Thermal correlation of the spin-½ XY ferromagnet in a field on the NbO net with two types of bond at T = 8

The infinite NbO net has sites A, B and C in each cell (x,y,z). With a bare letter meaning cell 0, the bonds of type 1 are the translates of A–B, A–B(−1,−1,0), A–C, A–C(−1,0,−1) and B–C(0,1,0); those of type 2 are the translates of B–C(0,0,−1). Each site has Pauli matrices X, Y, Z, and H is the sum of −XᵢXⱼ − YᵢYⱼ over bonds of type 1, −(1/2) XᵢXⱼ − (1/2) YᵢYⱼ over bonds of type 2 and −Zᵢ over sites. Bound ⟨X₁X₂⟩, where spin 1 is on A and spin 2 is on B, in any equilibrium state at temperature T = 8 that has all of H's symmetries.

Bounds are rounded outwards (lower ones down, upper ones up), unless marked "about". Gaps come from the printed numbers.

In equilibrium no local operator a can lower the free energy, which gives the energy–entropy balance ⟨a†[H,a]⟩/T ≥ ⟨a†a⟩ ln(⟨a†a⟩/⟨aa†⟩). The right side is convex, and so at least its tangent (1 + t)⟨a†a⟩ − c⟨aa†⟩ whenever c ≥ eᵗ.

Number the nearby sites 3 = B(−1,−1,0), 4 = C, 5 = C(−1,0,−1), 6 = A(1,1,0), 7 = C(0,1,0), 8 = C(0,0,−1). Then [H, X₁] = 2iZ₁Y₂ + 2iZ₁Y₃ + 2iZ₁Y₄ + 2iZ₁Y₅ − 2iY₁ and [H, Z₁] = 2iY₁X₂ − 2iX₁Y₂ + 2iY₁X₃ − 2iX₁Y₃ + 2iY₁X₄ − 2iX₁Y₄ + 2iY₁X₅ − 2iX₁Y₅, and so on. Symmetry, with complex conjugation, reduces the averages needed below to m₁ = ⟨X₁X₂⟩, m₂ = ⟨Z₁Z₂⟩, m₃ = ⟨X₂X₇⟩, m₄ = ⟨X₂X₈⟩, m₅ = ⟨X₁X₆⟩, m₆ = ⟨X₁X₇⟩, m₇ = ⟨X₁X₈⟩, m₈ = ⟨X₂X₃⟩ and m₉ = ⟨X₂X₄⟩. Each inequality is scaled to whole numbers.

For a lower bound:
a = Z₁ has ⟨a†a⟩ = 1, ⟨aa†⟩ = 1 and ⟨a†[H,a]⟩ = 16m₁, and with t = 0, c = 1 gives m₁ ≥ 0.
So m₁ ≥ 0.

For an upper bound:
a = X₁X₂ + Y₁Y₂ + Z₁Z₂ has ⟨a†a⟩ = 3 − 4m₁ − 2m₂, ⟨aa†⟩ = 3 − 4m₁ − 2m₂ and ⟨a†[H,a]⟩ = 32m₁ + 8m₃ + 4m₄ − 8m₅ − 8m₆ − 4m₇ − 8m₈ − 16m₉, and with t = 0, c = 1 gives 8m₁ + 2m₃ + m₄ − 2m₅ − 2m₆ − m₇ − 2m₈ − 4m₉ ≥ 0.
a = X₂ + X₁ + iY₁Z₂ + iZ₁Y₂ has ⟨a†a⟩ = 4 + 8m₁ − 4m₂, ⟨aa†⟩ = 4 + 4m₂ and ⟨a†[H,a]⟩ = 8 + 48m₁ − 8m₂ + 8m₃ + 4m₄ + 8m₅ + 8m₆ + 4m₇ + 8m₈ + 16m₉, and with t = 1, c = 11/4 gives 8 − 20m₁ + 36m₂ + 2m₃ + m₄ + 2m₅ + 2m₆ + m₇ + 2m₈ + 4m₉ ≥ 0.
a = Z₂ + iX₁Y₂ − iY₁X₂ − Z₁ has ⟨a†a⟩ = 4 + 8m₁ − 4m₂, ⟨aa†⟩ = 4 − 8m₁ − 4m₂ and ⟨a†[H,a]⟩ = 16 + 64m₁ − 16m₂ + 8m₃ + 4m₄ + 8m₅ + 8m₆ + 4m₇ + 8m₈ + 16m₉, and with t = 3/2, c = 9/2 gives 20 − 96m₁ − 20m₂ + 2m₃ + m₄ + 2m₅ + 2m₆ + m₇ + 2m₈ + 4m₉ ≥ 0.
Added with weights 11, 4, 7, these make 172 − 664m₁ + 4m₂ + 44m₃ + 22m₄ ≥ 0. As no m exceeds 1 in size, m₁ ≤ 121/332, about 0.364.

Imposing this for every a on k connected sites, at 12 equally spaced t up to ±0.6875, with stationarity and positive density matrices on k + 1 sites, is a semidefinite program. Gaps are relative to the last interval's midpoint, 0.137.
k | shapes of k sites | unknown averages | m₁ ≥ | m₁ ≤ | gap | time
1 | 2 | 8 | −0.001 | 1.000 | 731% | 0.09 s
2 | 3 | 41 | 0.059 | 0.244 | 135% | 0.3 s
3 | 6 | 313 | 0.079 | 0.195 | 85% | 9 s

At k = 3, the range is [−0.654, 0.654] without the balance inequalities, [0.077, 0.576] with only the negative t, [0.070, 0.196] with only the positive t, and [0.078, 0.206] with four t up to ±0.5625. Leaving out stationarity changes neither end by as much as 0.001. At other temperatures, with the t spaced to suit, it is [0.028, 0.035] at T = 32, [0.051, 0.076] at T = 16, [0.094, 0.521] at T = 4 and [0.082, 0.643] at T = 2.